Sum-rule bounds on the polarizability of HSiO⁻

HSiO⁻ lies in the yz plane, with z pointing from Si to O and H on the +y side. It has Si–H = 1.65 Å, Si–O = 1.58 Å and ∠HSiO = 108°. Ĥ is the Coulomb Hamiltonian of 8 electrons (16 more are frozen) in 8 orbitals: 8a′² 9a′² 2a″² 10a′² of Hartree–Fock (RHF) in aug-cc-pVDZ, and the 4 virtual combinations spanning their coupled response to an electric field along z. Its rounded integrals define a finite-basis problem, not the continuum one. Energies are in Eh, with totals counted from E(RHF) = −364.372 Eh. The Fock levels are 8a′ −0.280 (57% on O), 9a′ −0.231 (74% on O), 2a″ −0.214 (81% on O), 10a′ −0.088 (58% on Si), v₁ 0.287, v₂ 0.336, v₃ 0.446 and v₄ 0.508. Percentages are uncertified weights of orbitals on atoms and, below, of vectors in excitations i → a of the RHF determinant (only the largest are listed).

ψ is the lowest of 924 ¹A′ states (in Cs). An excited state n, at ω above it, has strength s = |⟨n|Z|ψ⟩|², where Z sums the electrons' coordinates. Bound α_zz = 2Σs/ω in atomic units, from the sums m_k = Σsωᵏ, which are expectation values in ψ, and a sharp floor under ω. Bounds are rounded outwards. Widths are taken from the printed bounds; other table entries, intermediate steps and diagnostics use unrounded values.

Z takes ψ into 923 excited ¹A′ states, as 25% 10a′ → v₁, 22% 2a″ → v₂ and 12% 9a′ → v₃. The lowest (93% 10a′ → v₁) has ω ≥ Δ = 0.185. Both ψ and Δ come from an untimed diagonalization, and are then verified. The sums are m₀ = 8.05877, m₁ = 2.77746, m₂ = 1.07308 and m₃ = 0.478502. Putting every ω at Δ gives Unsöld's α_zz ≤ 2m₀/Δ = 16.118/0.185 ≈ 87.2. The mean is a₁ = m₁/m₀ = 0.34465, so by convexity α_zz ≥ 16.118/0.34465 ≈ 46.7. With the variance b₁² = m₂/m₀ − a₁² ≈ 0.01437, the worst case is a 2×2 matrix with elements a₁, b₁ and a* that has one level at Δ. That needs a* = 0.185 + 0.01437/(0.34465 − 0.185) ≈ 0.2750, so α_zz ≤ 16.118/(0.34465 − 0.01437/0.2750) ≈ 55.2. From m₃ the true element is a₂ ≈ 0.5936, and 16.118/(0.34465 − 0.01437/0.5936) ≈ 50.2 is a lower bound again. In general the sums through m_2k fix k Lanczos steps, and α_zz = 2m₀/(a₁ − b₁²/(a₂ − b₂²/…)). As the derivatives of 1/ω alternate in sign, this is too low when cut off after a_k (Gauss), and too high when closed by the a* that puts a pole at Δ (Radau):
k | a_k | b_k | a* | α_zz ≥ | ≤ | width/middle
1 | 0.3447 | 0.1199 | 0.2750 | 46.7 | 55.2 | 17%
2 | 0.5936 | 0.3802 | 0.6387 | 50.2 | 52.8 | 5.0%
3 | 0.9735 | 0.4899 | 0.9020 | 51.59 | 52.38 | 1.5%
4 | 1.484 | 0.7123 | 1.057 | 51.98 | 52.26 | 0.54%
5 | 1.894 | 1.076 | 1.568 | 52.09 | 52.22 | 0.25%
6 | 2.241 | 1.042 | 1.800 | 52.162 | 52.209 | 0.090%
7 | 2.638 | 1.183 | 1.854 | 52.188 | 52.206 | 0.034%
8 | 2.751 | 1.311 | 2.101 | 52.1977 | 52.2044 | 0.013%

The 8 steps take 3 ms. At k = 2, Gauss puts the rounded strengths 6.932 at 0.296 and 1.127 at 0.642, and Radau 2.005 at 0.185, 5.928 at 0.385 and 0.126 at 1.007. The uncertified spectrum's main lines are 1.49 at 0.185 (93% 10a′ → v₁), 1.54 at 0.301 (69% 2a″ → v₂) and 1.76 at 0.360 (76% 8a′ → v₁). Radau's pole at Δ gives 41% of its bound, and the real level 31% of α_zz. The upper side has 22% of the unrounded slack. The oscillator strengths sum to 2m₁ = 5.55, against 8 active electrons.

For comparison, coupled Hartree–Fock with all electrons and all of aug-cc-pVDZ gives α_zz = 52.1 (uncertified). At a frequency ν < 0.185, 2/ω becomes 1/(ω − ν) + 1/(ω + ν). At k = 8, the ν² coefficient of α_zz lies in [765.7, 768.5], and α_zz(ν) in:
ν | k = 1 | k = 2 | k = 8
0.056 | [48.0, 58.7] | [52.0, 55.7] | [54.771, 54.791]
0.11 | [52.0, 74.0] | [57.8, 67.4] | [64.90, 65.06]
0.17 | [61.8, 229.9] | [73.5, 178.0] | [137, 152]

Changing Si–O from 1.58 Å, with new orbitals:
Si–O | Δ | m₀ | a₁ | b₁ | α_zz at k = 1 | at k = 8
1.40 Å | 0.170 | 7.386 | 0.3711 | 0.133 | [39.8, 48.9] | [46.3717, 46.3782]
1.80 Å | 0.185 | 8.938 | 0.3139 | 0.119 | [56.9, 67.3] | [62.647, 62.664]

So α_zz rises at each step from 1.40 Å to 1.80 Å.